Frustrating spins 1/2 on an 8-site fragment of the face-centred cubic lattice

All 8 sites have spin s = 1/2. H = Σ J Sᵢ·Sⱼ over 12 bonds:
J = 1 on 1–4, 2–4, 3–6, 4–5, 5–7, 6–7, 7–8
J = x on 1–2, 2–5, 2–6, 4–7, 5–6
As x rises from 0, bound the first point x* at which the ground state's total spin changes.

Bounds are rounded outwards (lower ones down, upper ones up), and the intercepts and slopes of the states' lines are rounded up. Percentages come from the printed bounds.

Write H = A + xB. For x ≤ 0, Lieb–Mattis applies to the sublattices {1,2,5,6,8} and {3,4,7}, of spins 5×1/2 = 5/2 and 3×1/2 = 3/2, so S = 1. Let E be the lowest energy with S = 1, and F that of the other 4 sectors. Certified diagonalization (<0.1 s) gives, at x = 0:
S | multiplets | energy ≥ | slope ⟨B⟩ ≤
0 | 14 | −2.765 | 0.306
1 | 28 | −3.045 | 0.771
2 | 20 | −2.308 | 0.929
3 | 7 | −0.489 | 1.172
4 | 1 | 1.749 | 1.251

Split B into solvable pieces, with S(…) summing spins:
  0.5 S(2,5,6)² ≥ 0.5×(1/2)×(3/2) = 0.375
  S₁·S₂ ≥ −(1/2)×(1/2 + 1) = −0.75
  S₄·S₇ ≥ −(1/2)×(1/2 + 1) = −0.75
Subtract the squares' s(s+1) terms, 1.5×0.75 = 1.125. So B ≥ 0.375 − 0.75 − 0.75 − 1.125 = −2.25. By Weyl, F ≥ −2.765 − 2.25x while E's state at x = 0 gives E ≤ −3.044 + 0.771x, so x* ≥ 0.279/3.021 ≥ 0.0923.

E and F are concave, so they lie above their chords and below their states' lines ⟨A⟩ + x⟨B⟩. The spin holds while one of E's lines is under F's chords, and has changed once one of F's lines is under E's chords. A coarse scan first finds the spin changed at x = 0.5, so start there.
x = 0.5: E ≥ −2.816 with line −2.838 + 0.046x, and F ≥ −2.98 (S = 0) with line −2.529 − 0.899x.
  −3.044 + 0.771x minus F's chord is −0.279 at 0 and 0.3215 at 0.5, so x* ≥ 0.5×0.279/0.6005 ≥ 0.23.
  −2.529 − 0.899x minus E's chord is 0.516 at 0 and −0.1625 at 0.5, so x* ≤ 0.5×0.516/0.6785 ≤ 0.39.
x = 0.3: E ≥ −2.862 with line −2.984 + 0.409x, and F ≥ −2.82 (S = 0) with line −2.621 − 0.658x.
  [0, 0.3] is safe: at worst, at 0.3, −2.861 < −2.820.
  −2.984 + 0.409x minus F's chord is −0.0413 at 0.3 and 0.2005 at 0.5, so x* ≥ 0.3 + 0.2×0.0413/0.2418 ≥ 0.334.
  −2.621 − 0.658x minus E's chord is 0.0436 at 0.3 and −0.134 at 0.5, so x* ≤ 0.3 + 0.2×0.0436/0.1776 ≤ 0.350.
x = 0.36: E ≥ −2.8405 with line −2.9511 + 0.3076x, and F ≥ −2.862 (S = 0) with line −2.5882 − 0.7604x.
  −2.9511 + 0.3076x minus F's chord is −0.03882 at 0.3 and 0.021636 at 0.36, so x* ≥ 0.3 + 0.06×0.03882/0.060456 ≥ 0.3385.
  −2.5882 − 0.7604x minus E's chord is 0.04568 at 0.3 and −0.021444 at 0.36, so x* ≤ 0.3 + 0.06×0.04568/0.067124 ≤ 0.3409.
x = 0.34: E ≥ −2.847 with line −2.9632 + 0.3422x, and F ≥ −2.8471 (S = 0) with line −2.5986 − 0.7306x.
  −2.9632 + 0.3422x minus F's chord is −0.04054 at 0.3 and 0.000248 at 0.34, so x* ≥ 0.3 + 0.04×0.04054/0.040788 ≥ 0.3397.
  −2.5986 − 0.7306x minus E's chord is 0.04422 at 0.3 and −0.000004 at 0.34, so x* ≤ 0.3 + 0.04×0.04422/0.044224 ≤ 0.3400.

So 0.3397 ≤ x* ≤ 0.3400. The width is 0.088% of the lower end, and Weyl's bound reached 27% of that end. To first order in x, S = 0 would cross at (−2.765 + 3.045)/(0.771 − 0.306) ≈ 0.602. Classical spins start to cant near 0.135. Further diagonalization finds a ground state with S = 0 at x = 0.341, 0.5, 1, 1.5, 2, 3, 5 and 10.